A one-dimensional cluster A₃B with contact forces

The real line holds three bosons A of mass 2 and one particle B of mass 9. H = Σpᵢ²/2mᵢ + Σgᵢⱼδ(xᵢ − xⱼ) over six pairs (ħ = 1), where g(AA) = −1 and g(AB) = −2. Is A₃B stable, and where is the bottom E of its spectrum?

Decimal bounds, including those on the margin of stability, are rounded outwards (lower ones down, upper ones up). Percentages come from the printed bounds.

A pair of reduced mass μ has the cusp exp(−κ|x|), with κ = −μg: κ(AA) = 1 × 1 = 1 and κ(AB) = 2 × 18/11 = 36/11. So A₂ is bound at −½ × 1 × 1 = −1/2 and AB is bound at −½ × 36/11 × 2 = −36/11.

Hall–Post: the internal kinetic energy is the sum of the pairs' relative ones with weights (mᵢ + mⱼ)/15, and each weight divides that pair's energy. That gives E ≥ −3 × (1/2)/(4/15) − 3 × (36/11)/(11/15) = −18405/968 ≥ −19.0135.

Barta: E is at least the least Hψ/ψ of any positive ψ. The product ψ of the six cusps cancels every δ, and decays in each gap at the rate a = Σκ of the pairs spanning it. With vᵢ = −∂ᵢ ln ψ/mᵢ, the two orderings up to reflection have
ordering | a | v | Hψ/ψ = −Σ½mv² | probability
AAAB | 58/11, 94/11, 108/11 | −29/11, −18/11, −7/11, 12/11 | −841/121 − 324/121 − 49/121 − 648/121 = −1862/121 | 29/83
AABA | 58/11, 94/11, 58/11 | −29/11, −18/11, 4/11, 29/11 | −841/121 − 324/121 − 72/121 − 841/121 = −2078/121 | 54/83
The least value, in AABA, proves E ≥ −2078/121 ≥ −17.1736. The probabilities go as 1/Πa, and averaging gives E ≤ −15110/913 ≤ −16.5498.

The v need not be a gradient. Squaring ∂ᵢ + mᵢvᵢ proves E ≥ −max Σ½mv² whenever the separation speeds of two neighbours, before and after their exchange, add up to at least −2g: 2 for AA and 4 for AB. The optimum rounds to this, with v reversed and negated in mirror images.
ordering | v | Σ½mv²
AAAB | −2.7, −1.7, −0.7, 1.14 | 16.5182
AABA | −2.62, −1.62, 0.38, 2.54 | 16.5902
In AABA, for instance, AA has 2 × 1 = 2, AB has 2 + 2 = 4 with ABAA and BA has 2.16 + 1.84 = 4 with AAAB. Hence E ≥ −16.5902.

For an upper bound, let the rate in a gap depend freely on the two groups that it separates: a = 5.2 for A–A₂B, 10 for B–A₃ and 8.5 for A₂–AB.
ordering | probability | v | Σ½mv² | contacts Σga
AAAB | 0.3421 | −2.6, −1.65, −0.75, 10/9 | 15.60 | −5.2 − 8.5 − 20 = −33.7
AABA | 0.6579 | −2.6, −1.65, 11/30, 2.6 | 16.85 | −5.2 − 17 − 10.4 = −32.6
The unrounded entries give E ≤ −16.5554, and sums of 3, 8 and 24 such functions, with identical particles told apart and then symmetrized, give −16.5588, −16.5598 and −16.5603 (0.89 s).

Against E ≤ −16.5603, relative gaps are 15% for Hall–Post, 3.7% for Barta and 0.036% for the unrounded v, whose bound is −16.5663 (8 ms). Uncertified, the optimum's multipliers (and the trial state) give probability 0.669 (0.662) to AABA and 0.331 (0.338) to AAAB, while ⟨δ⟩ is 2.74 (2.73) for AA and 4.15 (4.16) for AB.

The same bound on the fragments gives thresholds of at least −8.6285 for A + A₂B, −83/22 for A₂ + AB and −2 for B + A₃. So A₃B is stable, by at least 7.9318, or about 48% of |E|.